Proving the ground-state spin of ions of spin 1/2 and 3/2 joined by a ligand at 100° as the hopping varies

The cluster has six orbitals and eight electrons, with model parameters in eV:
- ion A: orbital d₁ at ε = −1; U = 3
- ligand L: orbitals x and y at ε = −6; U = 4, J = 1.2
- ion B: orbitals d₁, d₂ and d₃ at ε = −5; U = 3, J = 0.5
Each atom has Σ εᵢnᵢ + U Σ nᵢ↑nᵢ↓, plus Kanamori's (U − 5J/2)nᵢnⱼ − 2J Sᵢ·Sⱼ + J(c†ᵢ↑c†ᵢ↓cⱼ↓cⱼ↑ + h.c.) for each pair of its orbitals. The hopping −t Σσ (c†ᵢσ cⱼσ + h.c.) has t = 1.15 for A(d₁)–L(x); t = −1.15 for B(d₁)–L(x); t = 0.96 for A(d₁)–L(y) and B(d₁)–L(y).

Let H(λ) be this Hamiltonian with every hopping multiplied by λ. E(S) is the finite model's lowest energy with eight electrons and total spin S. Which spin is lowest at each point of 1 ≤ λ ≤ 2.4?

Lower bounds are rounded down, intervals where the spin is proved are rounded inwards, and those that contain a crossing outwards. Percentages come from the printed intervals.

Values on a grid prove nothing in between, but each E is a minimum of functions linear in λ, and so is concave. It therefore lies above the chord through any two lower bounds, between their points, and below the straight line ⟨H(λ)⟩ of any one trial state, whose slope is that state's hopping energy per unit λ. The lower bounds below come from verified Cholesky factorizations (the numbers of multiplets are 105 for S = 0, 105 for S = 1 and 15 for S = 2; 0.2 s in all), and the lines from the lowest state at each point, rounded upwards.

λ | E(0) ≥ | line above E(0) | E(1) ≥ | line above E(1) | E(2) ≥ | line above E(2)
1 | −24.5360 | −20.9421 − 3.5937λ | −25.0477 | −22.6471 − 2.4004λ | −25.0774 | −22.6309 − 2.4463λ
1.2 | −25.2706 | −20.7757 − 3.7456λ | −25.5424 | −22.4954 − 2.539λ | −25.5802 | −22.4913 − 2.5739λ
1.4 | −26.0319 | −20.6252 − 3.8618λ | −26.0609 | −22.3623 − 2.6417λ | −26.1044 | −22.3764 − 2.6627λ
1.45 | −26.2256 | −20.5897 − 3.8867λ | −26.2312 | −20.5507 − 3.9175λ | −26.2380 | −22.3509 − 2.6806λ
1.5 | −26.4205 | −20.5549 − 3.9103λ | −26.4277 | −20.5141 − 3.9423λ | −26.3724 | −22.3266 − 2.6971λ
1.8 | −27.6123 | −20.3603 − 4.0288λ | −27.6300 | −20.3108 − 4.0661λ | −27.1939 | −22.2015 − 2.7734λ
2 | −28.4245 | −20.2421 − 4.0911λ | −28.4498 | −20.1888 − 4.1304λ | −27.7523 | −22.1342 − 2.8089λ
2.05 | −28.6294 | −20.2138 − 4.105λ | −28.6567 | −20.1598 − 4.1448λ | −27.8929 | −22.119 − 2.8164λ
2.1 | −28.8624 | −17.8942 − 5.2229λ | −28.8643 | −20.1313 − 4.1585λ | −28.0339 | −22.1044 − 2.8235λ
2.4 | −30.4460 | −17.6548 − 5.3296λ | −30.1230 | −19.9718 − 4.2296λ | −28.8864 | −22.0273 − 2.8579λ

The lines above E(1) from λ = 1.5 and 1.8 meet at λ ≈ 1.64216, at a height of −26.9880. The nearest rival chord, under E(0), is at −26.9853 there and clears both ends too, so S = 1 on that whole interval. Between λ = 1.45 and 1.5, the chord under E(1) minus the line −22.3509 − 2.6806λ above E(2) goes from 0.00657 to −0.0559, which gives S = 2 from 1.45 up to 1.45525. Between λ = 1.5 and 1.45, the chord under E(2) minus the line −20.5141 − 3.9423λ above E(1) goes from 0.05515 to −0.007565, which gives S = 1 from 1.5 down to 1.457. Between λ = 2.4 and 2.1, the chord under E(1) minus the line −17.6548 − 5.3296λ above E(0) goes from 0.32284 to −0.01734, which gives S = 0 from 2.4 down to 2.116. The points were chosen one at a time, each near the middle of a long stretch that was still open. Using every interval's chords and the lines from its two ends, they decide this much:

point added | proved | share of the range left open
1 and 2.4 | S = 2 on (1, 1.02); S = 0 on (2.22, 2.4) | 86%
1.5 | S = 2 on (1, 1.09); S = 1 on (1.46, 1.51); S = 0 on (2.14, 2.4) | 71%
1.8 | S = 2 on (1, 1.09); S = 1 on (1.46, 1.82); S = 0 on (2.13, 2.4) | 49%
1.2 | S = 2 on (1, 1.29); S = 1 on (1.46, 1.82); S = 0 on (2.13, 2.4) | 34%
2 | S = 2 on (1, 1.29); S = 1 on (1.46, 2.02); S = 0 on (2.12, 2.4) | 19%
1.4 | S = 2 on (1, 1.44); S = 1 on (1.46, 2.02); S = 0 on (2.12, 2.4) | 8.6%
2.05 | S = 2 on (1, 1.443); S = 1 on (1.457, 2.076); S = 0 on (2.117, 2.4) | 3.9%
2.1 | S = 2 on (1, 1.443); S = 1 on (1.457, 2.101); S = 0 on (2.102, 2.4) | 1.1%
1.45 | S = 2 on (1, 1.45525); S = 1 on (1.45564, 2.10156); S = 0 on (2.10196, 2.4) | 0.056%

The quintet and the triplet cross somewhere in 1.45525 ≤ λ ≤ 1.45564. At λ = 1.45 their lines' slopes are −2.6806 and −3.9175, so raising λ favours the triplet. The triplet and the singlet cross somewhere in 2.10156 ≤ λ ≤ 2.10196. At λ = 2.1 their lines' slopes are −4.1585 and −5.2229, so raising λ favours the singlet.